Bounds on ground-state correlations in the pair-hopping model on the zigzag ladder at n = 1/2

Spin-½ electrons move on an infinite one-dimensional lattice. The bonds are of two types:
  α (first neighbours): j–(j+1), with t = 1, W = −2
  β (second neighbours): j–(j+2), with t = −0.5, W = −0.5
Each site has four bonds.

  H = Σ_bonds [−t T_ij − W P_ij],

with T_ij = Σ_σ (c†_iσ c_jσ + h.c.), n_i = n_i↑ + n_i↓ and P_ij = c†_i↑ c†_i↓ c_j↓ c_j↑ + h.c. There are n = 1/2 electrons per site, and e is the ground-state energy per site. What can be proved about ⟨S_0·S_2⟩ and ⟨T_02⟩, with S_i the spin at i, and about other local means, in any ground state averaged over the translations and point symmetries of H?

Bounds and proved ranges are rounded outwards (lower ends down, upper ends up), and a tiny safety margin can shift even round values. Percentages and ratios come from the printed numbers.

Averaging also over spin rotations changes none of the means bounded here. The state's expectation values (moments) have the given density, and obey four more kinds of constraint. Minimizing and maximizing a mean over all symmetric moments that do so is a semidefinite program, whose dual certifies the range.

Positivity: ⟨O†O⟩ ≥ 0 for every O on one bond, and for all linear combinations of the following. Operators are taken from windows: those of radius 0 and 1, counted in bonds, around the sites 0 1 2 3 hold 4 and 8 sites. The largest supplies c_i; b_i. That of radius 0 supplies S_i; {n_i, n_i²}; c_i c_i; c†_i c_j; c_i c_j; ñ_i c_j; S_i c_j; c†_i c_j c_j; S_i S_j; c†_i c_j c_k; S_i c_l. Here a pair i, j is a bond; a triple i, j, k is any three connected sites; l is two bonds from i; ñ_i = n_i − 1; b_iσ = (2n_i,−σ − 1)c_iσ. Adjoints and all spin components are included. Positivity is also imposed for all O on the sites 0 1 2, 0 1 3 and 0 2 4. These involve 362 moments and give e ≥ −0.9678.

Energy: a ground state lies below every trial state. Uncorrelated sites, filled at random, have energy 0. A Hartree–Fock state in a quadrupled cell (local spins up to 0.18, hardly any net spin, densities that differ by up to 0.35 on equivalent sites) gives e ≤ −0.7014. Matrix-product states of bond dimension 16, 40 and 100 give e ≤ −0.9021, −0.9040 and −0.9042. So the moments' energy is held below −0.9042.

Stationarity: ⟨[H, O]⟩ = 0 for every number-conserving O. A search among O of low degree gave two independent equations with no new moments, raising the bound to −0.9677.

Stability: the state is a ground state of H − μN for some chemical potential μ, so ⟨O†[H − μN, O]⟩ ≥ 0. This is imposed for linear combinations of one-site operators from the window of radius 0. Since μ is unknown, they have to conserve N. For Hermitian O it is the sum rule ⟨[O, [H, O]]⟩ ≥ 0, and with d_i = n_i↑ n_i↓ and X_ij = Σ_σ (c†_iσ c_jσ + h.c.) n_i,−σ:
  O = n_0 gives 2⟨T_01⟩ − 16⟨P_01⟩ − ⟨T_02⟩ − 4⟨P_02⟩ ≥ 0;
  O = d_0 gives −4⟨P_01⟩ + 2⟨X_01⟩ − ⟨P_02⟩ − ⟨X_02⟩ ≥ 0;
  O = Sᶻ_0 gives 0.5⟨T_01⟩ − 0.25⟨T_02⟩ ≥ 0.

The table has the proved ranges as constraints are added, and then as some are weakened again.
constraints | ⟨S_0·S_2⟩ | ⟨T_02⟩ | seconds
single bonds and energy | −0.376 to 0.126 | −1.001 to 0.462 | 0.1
positivity and energy | −0.104 to 0.008 | −0.749 to −0.180 | 3
+ stationarity | −0.090 to 0.005 | −0.710 to −0.192 | 3
+ stability | −0.090 to 0.005 | −0.710 to −0.192 | 3
all four, with the mean-field ceiling −0.7014 | −0.171 to 0.066 | −0.900 to 0.265 | 3
no energy ceiling | −0.243 to 0.126 | −0.995 to 0.543 | 2
no energy ceiling and no stability | −0.243 to 0.126 | −0.995 to 0.996 | 2
For ⟨S_0·S_2⟩, stationarity narrows the range by 15%. With no ceiling it is 3.9 times as wide. For ⟨T_02⟩, stationarity narrows the range by 9.0%. With no ceiling it is 3.0 times as wide, and there stability cuts 23% of the range.

With all constraints, the proved ranges are these, beside uncertified values.
mean | bonds apart | proved range | best trial state | mean field
⟨d_0⟩ | 0 | 0.108 to 0.219 | 0.188 | 0.050
⟨T_02⟩ | 1 | −0.710 to −0.192 | −0.419 | −0.381
⟨T_01⟩ | 1 | 0.014 to 0.453 | 0.171 | 0.433
⟨T_03⟩ | 2 | −0.711 to 0.094 | −0.173 | −0.424
⟨S_0·S_2⟩ | 1 | −0.090 to 0.005 | −0.024 | −0.027
⟨S_0·S_1⟩ | 1 | −0.061 to 0.008 | −0.017 | −0.002
⟨S_0·S_3⟩ | 2 | −0.099 to 0.027 | −0.003 | −0.016
⟨n_0 n_1⟩ | 1 | 0.006 to 0.174 | 0.053 | 0.163
⟨n_0 n_2⟩ | 1 | 0.017 to 0.341 | 0.140 | 0.194
⟨n_0 n_3⟩ | 2 | 0.000 to 0.563 | 0.234 | 0.218
⟨P_01⟩ | 1 | −0.416 to −0.116 | −0.301 | −0.039
⟨P_02⟩ | 1 | −0.193 to 0.382 | 0.157 | 0.001
⟨P_03⟩ | 2 | −0.365 to 0.361 | −0.037 | 0.016

The sign of the spin correlation is left open for ⟨S_0·S_2⟩, ⟨S_0·S_1⟩ and ⟨S_0·S_3⟩. The ranges exclude the mean-field value of ⟨d_0⟩ and ⟨P_01⟩. The energy itself is known to 7.0% of the 0.9042 gained over the uncorrelated sites: −0.9677 ≤ e ≤ −0.9042.